Bounds without integrals for a hindered plane rotor

(a) A plane rotor has H = −d²/dθ² + V with V = 9 cos θ − (1/2) cos 2θ, on 2π-periodic functions and in units of its rotational constant. E₀ is its lowest energy. Enclose E₀ between the extremes of local energies.
(b) As in (a), with V = 9 cos θ − cos 2θ.
(c) As in (a), with V = 9 cos θ − 9 cos 2θ.

Bounds are rounded outwards (lower ones down, upper ones up). Gaps and percentages come from the rounded numbers as printed.

(a) The ground state has no node, so work among states even in θ. With c = cos θ ∈ [−1, 1], V = −c² + 9c + 1/2.

The positive function φ = exp(−∫W dθ) has the local energy U = Hφ/φ = V + W′ − W². Barta's inequality gives E₀ ≥ inf U. If φ has finite energy, its energy is an average of U, so E₀ ≤ sup U too.

With W = (bc + a) sin θ, U = b²c⁴ + 2abc³ + (a² − b² + 2b − 1)c² + (−2ab + a + 9)c − a² − b + 1/2, and inf U is largest near a = −2.69 and b = −0.459. For W = (−13c/30 − 8/3) sin θ,
  W′ = −13c²/15 − 8c/3 + 13/30 and W² = −169c⁴/900 − 104c³/45 − 2077c²/300 + 104c/45 + 64/9
  U = 169c⁴/900 + 104c³/45 + 1517c²/300 + 181c/45 − 278/45
  U + 109/15 = (c + 1)[(c + 2/3)²(169c/900 + 73807/175500) + (14161/9750)(c + 844/1071)²] ≥ 0
so E₀ ≥ −109/15 > −7.267.

The same form can make sup U small instead. For W = (−19c/3 − 9) sin θ,
  W′ = −38c²/3 − 9c + 19/3 and W² = −361c⁴/9 − 114c³ − 368c²/9 + 114c + 81
  U = 361c⁴/9 + 114c³ + 245c²/9 − 114c − 445/6
  −25/4 − U = (c + 11/12)²[(1 − c)(361c/9 + 4351/54) + 13/144] + (449c/3888 + 8473/62208) ≥ 0
so E₀ ≤ −25/4 = −6.25. Here φ is smooth and bounded.

So −7.267 ≤ E₀ ≤ −6.250, a gap of 45% of the zero-point energy (2.25). Numerically (uncertified) E₀ ≈ −7.2524. On the same scale the lower bound misses it by 0.65%, and the upper by 45%.

(b) With c = cos θ ∈ [−1, 1], V = −2c² + 9c + 1.

With W = (bc + a) sin θ, U = b²c⁴ + 2abc³ + (a² − b² + 2b − 2)c² + (−2ab + a + 9)c − a² − b + 1, and inf U is largest near a = −2.83 and b = −0.412. For W = (−5c/12 − 17/6) sin θ,
  W′ = −5c²/6 − 17c/6 + 5/12 and W² = −25c⁴/144 − 85c³/36 − 377c²/48 + 85c/36 + 289/36
  U = 25c⁴/144 + 85c³/36 + 241c²/48 + 137c/36 − 119/18
  U + 91/12 = (c + 1)[(c + 2/3)²(25c/144 + 269/432) + (4/3)(c + 13/18)²] ≥ 0
so E₀ ≥ −91/12 > −7.584.

The same form can make sup U small instead. For W = (−6c − 35/4) sin θ,
  W′ = −12c² − 35c/4 + 6 and W² = −36c⁴ − 105c³ − 649c²/16 + 105c + 1225/16
  U = 36c⁴ + 105c³ + 425c²/16 − 419c/4 − 1113/16
  −7525/1152 − U = (c + 11/12)²[(1 − c)(36c + 75) + 1/88] + 31c²/176 ≥ 0
so E₀ ≤ −7525/1152 < −6.532. Here φ is smooth and bounded.

So −7.584 ≤ E₀ ≤ −6.532, a gap of 43% of the zero-point energy (2.43). Numerically (uncertified) E₀ ≈ −7.5724. On the same scale the lower bound misses it by 0.48%, and the upper by 43%.

(c) With c = cos θ ∈ [−1, 1], V = −18c² + 9c + 9.

With W = (bc + a) sin θ, U = b²c⁴ + 2abc³ + (a² − b² + 2b − 18)c² + (−2ab + a + 9)c − a² − b + 9, and inf U is largest near a = −4.66 and b = −0.141. For W = (−7c/48 − 14/3) sin θ,
  W′ = −7c²/24 − 14c/3 + 7/48 and W² = −49c⁴/2304 − 49c³/36 − 16709c²/768 + 49c/36 + 196/9
  U = 49c⁴/2304 + 49c³/36 + 887c²/256 + 107c/36 − 1819/144
  U + 26961/2000 = (c + 4/5)²[(c + 1)(49c/2304 + 15043/11520) + 277/19200] + (49/6400)(c + 24/35)² ≥ 0
so E₀ ≥ −26961/2000 = −13.4805.

The same form can make sup U small instead. For W = (−9c/2 − 37/4) sin θ,
  W′ = −9c² − 37c/4 + 9/2 and W² = −81c⁴/4 − 333c³/4 − 1045c²/16 + 333c/4 + 1369/16
  U = 81c⁴/4 + 333c³/4 + 613c²/16 − 167c/2 − 1153/16
  −13 − U = (c + 19/20)²[(1 − c)(81c/4 + 2601/40) + 17/1600] + (1367c/4000 + 235423/640000) ≥ 0
so E₀ ≤ −13. Here φ is smooth and bounded.

So −13.4805 ≤ E₀ ≤ −13.0000, a gap of 11% of the zero-point energy (4.52). Numerically (uncertified) E₀ ≈ −13.47809. On the same scale the lower bound misses it by 0.053%, and the upper by 11%.